Three-index conditions on a few orbitals: the cyanogen radical cation (NCCN⁺), (7e, 8o)

The model geometry is linear, with these bond lengths in Å: C1–N1, C2–N2 1.19; C1–C2 1.35. H is the Coulomb Hamiltonian of 7 electrons in the 8 natural orbitals of a ²B₂g CASSCF/cc-pVDZ solution, with 9 inner orbitals (5 ag, 4 b₁u) kept full. This finite model is defined by its integrals in double precision, and its lower bounds say nothing about the continuum.

Orbitals (D2h labels; main atomic weights):
1 (b₂u): π(C–N, C–C); C 2p 63%, N 2p 36%
2 (b₃u): π(C–N, C–C); C 2p 66%, N 2p 33%
3 (b₃g): π(C–N); N 2p 66%, C 2p 33%
4 (b₂g): π(C–N); N 2p 71%, C 2p 28%
5 (b₂u): π*(C–N); N 2p 62%, C 2p 37%
6 (b₃u): π*(C–N); N 2p 65%, C 2p 33%
7 (b₃g): π*(C–N, C–C); C 2p 66%, N 2p 33%
8 (b₂g): π*(C–N, C–C); C 2p 71%, N 2p 28%

The determinant Φ with occupations |22210000⟩ and unpaired spins up lies at −184.1295 hartree. E is H's lowest doublet eigenvalue, in millihartree (mEh) from there, and −E will be called the correlation energy. On which orbitals must T1 and T2′ be imposed to mend the DQG lower bound?

Energy bounds are rounded outwards (lower ones down, upper ones up). The gaps and percentages that follow come from the printed numbers.

⟨H⟩ is linear in the one- and two-electron density matrices (the moments), so its minimum under conditions that every state obeys is a lower bound, here certified in interval arithmetic. The minimizing moments are called the optimum. With annihilators a, occupations n = a†a and their total N, ⟨B†B⟩ ≥ 0 for any linear combination B of monomials aa (D), a†a† (Q) or a†a (G). For aaa (T1) or a†aa (T2), the three-electron terms cancel in ⟨B†B + BB†⟩ ≥ 0. T2′ is ⟨B†B + CC†⟩ ≥ 0, where C is of type a†aa and B adds single annihilators to it. With S_z = S = 1/2, the sum rules are ⟨X(N↑ − 4)⟩ = ⟨X(N↓ − 3)⟩ = ⟨XS₊⟩ = 0 for X = 1 or a†a.

Full CI (588 ²B₂g functions) gives a state Ψ with the leading weights |22210000⟩ 0.846, |21210100⟩ 0.024, |12111010⟩ 0.018, |22012000⟩ 0.017, |21121000⟩ 0.012, |22101100⟩ 0.012 and occupations 1.936, 1.900, 1.892, 0.988, 0.120, 0.090, 0.051, 0.024. Another doublet lies only about 3.1 mEh higher, so an optimum may resemble a mixture of states more than Ψ. Ψ proves E ≤ −174.49 and is numerically exact, so a lower bound's gap to that is its own slack. DQG gives E ≥ −218.0 in 0.4 s, a gap of 43.51 mEh, or 25% of the correlation energy.

Restricted to k orbitals, T1 and T2′ are matrices with one row for each operator, or C(2k,3) + 2k C(2k,2) + 2k rows. The DQG optimum, with (uncertified) occupations 1.880, 1.881, 1.456, 1.413, 0.132, 0.131, 0.055, 0.053, violates them by over 10⁻⁵ on 4 of the 28 pairs, 35 of the 56 triples and 69 of the 70 quadruples of orbitals. An eigenvalue is the least value of a condition's mean square over B with coefficients of norm 1. Each line below adds the conditions on one of the most violated sets to DQG, or on all sets of a size at once, as separate matrices.
orbitals | rows | lowest eigenvalue | E ≥ | DQG gap closed
{1,2} | 32 | −0.0052 | −218.0 | 0%
{1,4} | 32 | −0.0045 | −218.0 | 0%
{1,3,5} | 116 | −0.022 | −217.4 | 1.4%
{2,4,6} | 116 | −0.020 | −217.4 | 1.4%
{2,3,6} | 116 | −0.011 | −218.0 | 0%
{2,4,6,8} | 288 | −0.026 | −215.2 | 6.4%
{1,3,5,7} | 288 | −0.026 | −215.2 | 6.4%
{1,3,4,5} | 288 | −0.022 | −217.2 | 1.8%
{1,3,5,8} | 288 | −0.022 | −217.3 | 1.6%
all pairs | 896 | – | −218.0 | 0%
all triples | 6496 | – | −216.8 | 2.8%

Now grow the best of those quadruples, 2 [π(C–N, C–C)], 4 [π(C–N)], 6 [π*(C–N)] and 8 [π*(C–N, C–C)], by adding each time the orbital that exposes the lowest eigenvalue. The DQG optimum violates T1 on the set. For B = a₆↓a₄↓a₂↓ (braces are anticommutators), {B†, B} = n₂↓n₄↓n₆↓ + (1−n₂↓)(1−n₄↓)(1−n₆↓) = 1 − n₂↓ − n₄↓ − n₆↓ + n₂↓n₄↓ + n₂↓n₆↓ + n₄↓n₆↓ has the mean 0.007 in Ψ, but −0.017 in that optimum.
The DQG optimum violates T2′ on the set. Take B₁ = a†₄↑a₄↓a₂↓ and B₂ = a†₈↑a₆↓a₄↓.
rounded mean of | Ψ | DQG
{B₁†, B₁} = n₂↓(1−n₄↑)n₄↓ + (1−n₂↓)n₄↑(1−n₄↓) = n₄↑ − n₂↓n₄↑ + n₂↓n₄↓ − n₄↑n₄↓ | 0.0284 | 0.0046
{B₂†, B₂} = n₄↓n₆↓(1−n₈↑) + (1−n₄↓)(1−n₆↓)n₈↑ | 0.0127 | 0.0013
{B₁†, B₂} = −[n₄↓ + (1−n₄↓)]a†₂↓a†₈↑a₆↓a₄↑ = −a†₂↓a†₈↑a₆↓a₄↑ | 0.0074 | 0.0070
In the last column the cross term's size exceeds the Cauchy–Schwarz limit √(0.0046×0.0013) = 0.0024. For B = B₁ − B₂, ⟨B†B + BB†⟩ = 0.0046 + 0.0013 − 2×0.0070 = −0.0081, against 0.0263 in Ψ. With 288 rows on {2,4,6,8} (0.4 s), E ≥ −215.2: 6.4% of the DQG gap is closed.

Adding orbital 1, 3, 5 or 7 would expose an eigenvalue of −0.017, −0.014, −0.0045 or −0.0026, so 1 [π(C–N, C–C)] is next. The previous optimum violates T1 on the enlarged set. For B = a₆↑a₄↓a₁↓, {B†, B} = n₁↓n₄↓n₆↑ + (1−n₁↓)(1−n₄↓)(1−n₆↑) = 1 − n₁↓ − n₄↓ − n₆↑ + n₁↓n₄↓ + n₁↓n₆↑ + n₄↓n₆↑ has the mean 0.0433 in Ψ, but −0.0019 in that optimum.
The previous optimum violates T2′ on the enlarged set. For B = a†₁↑a₄↓a₁↓, {B†, B} = (1−n₁↑)n₁↓n₄↓ + n₁↑(1−n₁↓)(1−n₄↓) = n₁↑ − n₁↑n₁↓ − n₁↑n₄↓ + n₁↓n₄↓ has the mean 0.022 in Ψ, but −0.006 in that optimum. With 580 rows on {1,2,4,6,8} (0.6 s), E ≥ −214.6: 7.8% of the DQG gap is closed.

Adding orbital 3, 5 or 7 would expose an eigenvalue of −0.021, −0.014 or −0.010, so 3 [π(C–N)] is next. The previous optimum violates T1 on the enlarged set. For B = a₆↓a₃↓a₂↓, {B†, B} = n₂↓n₃↓n₆↓ + (1−n₂↓)(1−n₃↓)(1−n₆↓) = 1 − n₂↓ − n₃↓ − n₆↓ + n₂↓n₃↓ + n₂↓n₆↓ + n₃↓n₆↓ has the mean 0.009 in Ψ, but −0.004 in that optimum.
The previous optimum violates T2′ on the enlarged set. Take B₁ = a†₄↑a₄↓a₂↓ and B₂ = a†₃↑a₃↓a₂↓.
rounded mean of | Ψ | optimum
{B₁†, B₁} = n₂↓(1−n₄↑)n₄↓ + (1−n₂↓)n₄↑(1−n₄↓) = n₄↑ − n₂↓n₄↑ + n₂↓n₄↓ − n₄↑n₄↓ | 0.028 | 0.023
{B₂†, B₂} = n₂↓(1−n₃↑)n₃↓ + (1−n₂↓)n₃↑(1−n₃↓) | 0.024 | 0.002
{B₁†, B₂} = [n₂↓ + (1−n₂↓)]a†₃↑a†₄↓a₄↑a₃↓ = a†₃↑a†₄↓a₄↑a₃↓ | 0.001 | −0.014
In the last column the cross term's size exceeds the Cauchy–Schwarz limit √(0.023×0.002) = 0.007. For B = B₁ + 2B₂, ⟨B†B + BB†⟩ = 0.023 + 4×0.002 − 4×0.014 = −0.025, against 0.128 in Ψ. With 1,024 rows on {1,2,3,4,6,8} (1 s), E ≥ −211.6: 15% of the DQG gap is closed.

Adding orbital 5 or 7 would expose an eigenvalue of −0.030 or −0.018, so 5 [π*(C–N)] is next. With 1,652 rows on {1,2,3,4,5,6,8} (2.2 s), E ≥ −204.7: 31% of the DQG gap is closed.

Orbital 7 [π*(C–N, C–C)] comes last. With 2,496 rows on {1,2,3,4,5,6,7,8} (4.9 s), E ≥ −182.59: 81% of the DQG gap is closed, and 8.10 mEh (4.6% of the correlation energy) is left.

Leaving one orbital out loses part of the full gain, from DQG to T1 and T2′ on all orbitals:
orbital | occupation in Ψ | E ≥ | share of the full gain lost
1 [π(C–N, C–C)] | 1.936 | −208.1 | 72%
2 [π(C–N, C–C)] | 1.900 | −208.2 | 72%
3 [π(C–N)] | 1.892 | −209.0 | 75%
4 [π(C–N)] | 0.988 | −209.0 | 75%
5 [π*(C–N)] | 0.120 | −207.3 | 70%
6 [π*(C–N)] | 0.090 | −206.8 | 68%
7 [π*(C–N, C–C)] | 0.051 | −204.7 | 62%
8 [π*(C–N, C–C)] | 0.024 | −204.6 | 62%